Glauber dynamics of the Ising model with mixed couplings in a field on the diamond chain

Every site of the diamond chain (each hub site has 4 slanted bonds; each side site has 2 slanted bonds and 1 vertical bond) has a spin + or −. A configuration's weight has a factor 3/2 per slanted bond with equal spins, 1/4 per vertical bond with equal spins and 5 per +. At rate 1 each site is redrawn given the rest. Bound the generator's least nonzero decay rate Δ, for all large periodic systems whose length is a multiple of 6 cells.

All bounds and ranges are rounded outwards (lower limits down, upper ones up). The percentage width comes from the printed bounds.

Dobrushin's bound. A one-site difference between two coupled copies heals at rate 1. It spreads to a neighbour no faster than its influence, the total variation by which it changes that neighbour's law. So Δ ≥ 1 − Σ influence. Throughout, outside neighbours are treated as independent, even if shared or adjacent, which only adds cases. A site's law, as one neighbour (the partner) changes, with one row for each value of its odds:
other neighbours | odds +:− without the partner | P(+) if the partner is +, − | influence
hub site, slanted bond:
slanted +++ | 135:8 | 405/421, 45/49 | 900/20629
slanted ++− | 15:2 | 45/49, 5/6 | 25/294
slanted +−− | 10:3 | 5/6, 20/29 | 25/174
slanted −−− | 40:27 | 20/29, 80/161 | 900/4669
side site, slanted bond:
slanted +, vertical + | 15:8 | 45/61, 5/9 | 100/549
slanted +, vertical − | 30:1 | 45/46, 20/21 | 25/966
slanted −, vertical + | 5:6 | 5/9, 5/14 | 25/126
slanted −, vertical − | 40:3 | 20/21, 80/89 | 100/1869
side site, vertical bond:
slanted ++ | 45:4 | 45/61, 45/46 | 675/2806
slanted +− | 5:1 | 5/9, 20/21 | 25/63
slanted −− | 20:9 | 5/14, 80/89 | 675/1246
With the largest influences rounded up, weighting hub and side sites 9:10 multiplies each term by the neighbour's weight over the site's, and 1 − max((40/9)·25/126, (9/5)·0.1928 + 1·0.5418) gives Δ ≥ 0.111.

Pairs. Minus the generator is a sum H of projectors hₓ = 1 − (conditional average over site x), which commute unless adjacent, so H² ≥ H + Σ{h,h′} over bonds. Also {h,h′} ≥ −c(th + h′/t) for any t > 0, with c the two sites' maximal correlation given the rest. The largest distinct values:
bond | their odds without each other | joint weights | c²
slanted | 10:3, 15:8 | [[225,80], [45,36]] | 4500²/(305·81·270·116) = 0.02617
slanted | 10:3, 5:6 | [[25,20], [5,9]] | 125²/(45·14·30·29) = 0.02851
slanted | 40:27, 15:8 | [[900,320], [405,324]] | 162000²/(1220·729·1305·644) = 0.03511
slanted | 40:27, 5:6 | [[100,80], [45,81]] | 4500²/(180·126·145·161) = 0.03825
vertical | 45:4, 20:9 | [[225,405], [80,9]] | 30375²/(630·89·305·414) = 0.1303
vertical | 5:1, 5:1 | [[25,20], [20,1]] | 375²/(45·21·45·21) = 0.1575
vertical | 5:1, 20:9 | [[100,180], [80,9]] | 13500²/(280·89·180·189) = 0.2150
vertical | 20:9, 20:9 | [[400,720], [720,81]] | 486000²/(1120·801·1120·801) = 0.2935
So c ≤ 0.1956 on slanted bonds and 0.5418 on vertical bonds. Then weighting hub and side sites 8:9 multiplies each term by the neighbour's weight over the site's, and 1 − max((9/2)·0.1956, (16/9)·0.1956 + 1·0.5418) gives Δ ≥ 0.110.

The coefficient of h may depend on the other sites, which h leaves alone. An exact check shows {h,h′} + ah + a′h′ ≥ 0 with these a, listed by the site's odds without its partner, for partner +, −:
hub site, slanted bond: 135:8 → 0.16, −0.02; 15:2 → 0.22, 0.01; 10:3 → 0.31, 0.06; 40:27 → 0.47, 0.16
side site, slanted bond: 15:8 → 0.2, 0.01; 30:1 → 0.11, −0.07; 5:6 → 0.25, 0.07; 40:3 → 0.1, −0.04
side site, vertical bond: 45:4 → 0.24, 0.42; 5:1 → 0.38, 0.61; 20:9 → 0.5, 0.72
Over its bonds, a site's a add up, for example, to 2·0.01 + 2·0.31 = 0.64 amid slanted ++−− (hub); 3·0.06 + 0.47 = 0.65 amid slanted +−−− (hub); 4·0.16 = 0.64 amid slanted −−−− (hub); 2·0.2 + 0.24 = 0.64 amid slanted ++, vertical + (side); 0.01 + 0.25 + 0.38 = 0.64 amid slanted +−, vertical + (side); −0.07 + 0.1 + 0.61 = 0.64 amid slanted +−, vertical − (side); 2·0.07 + 0.5 = 0.64 amid slanted −−, vertical + (side). The largest possible sum is 0.65, so Δ ≥ 0.35.

Clusters. A semidefinite program shares the products in H² among the bonds and the connected sets of k sites, so that each set's Σb{h,h′} + Σah is ≥ 0 for every boundary. Then Δ ≥ 1 − Σa, summed over the sets that contain a site.
k | shapes | boundary cases | Δ ≥ (each a constant) | Δ ≥ (each a depends on the neighbours) | unknowns in the latter | seconds
2 | 2 | 22 | 0.113 | 0.374 | 22 | 0.02
3 | 3 | 81 | 0.545 | 0.668 | 76 | 0.1
4 | 3 | 148 | 0.649 | 0.688 | 114 | 0.8
5 | 5 | 364 | 0.662 | 0.709 | 189 | 16
Without the positive products of non-neighbours, k = 5 gives 0.698.

Upper bound. Δ ≤ ⟨H²⟩/⟨H⟩ for any test function. Take Σεₓuₓ, with u = 1, −1 on +, − and ε having phases in multiples of π/3 whose differences have mean cosine 0 on slanted bonds and −1 on vertical bonds (averaging over the pattern's symmetric images gives every such bond that mean), of size 1:4 on hub and side sites. With dₓ = hₓuₓ, the ratio is 1 + 2Σ_bonds Re(ε*ε′)⟨dd′⟩/Σ_sites |ε|²⟨d²⟩. Each average lies between its extremes over all boundary conditions of a surrounding patch:
patch | ⟨d²⟩ hub | ⟨d²⟩ side | ⟨dd′⟩ slanted | ⟨dd′⟩ vertical | Δ ≤
6 sites (0.01 s) | 0.305 to 0.359 | 0.642 to 0.66 | −0.0487 to −0.041 | 0.17 to 0.198 | 0.747
10 sites (0.02 s) | 0.309 to 0.316 | 0.6449 to 0.6455 | −0.0428 to −0.0416 | 0.1749 to 0.1757 | 0.734
14 sites (0.04 s) | 0.3105 to 0.3108 | 0.64506 to 0.6451 | −0.04186 to −0.04182 | 0.17502 to 0.17509 | 0.733
20 sites (0.6 s) | 0.310596 to 0.3106 | 0.645063 to 0.645065 | −0.041837 to −0.041835 | 0.175031 to 0.175033 | 0.733
Per cell, the last is 1 + (−32·0.175031)/(0.3106 + 32·0.645065). So 0.709 ≤ Δ ≤ 0.733, a width of 3.3% of the upper bound.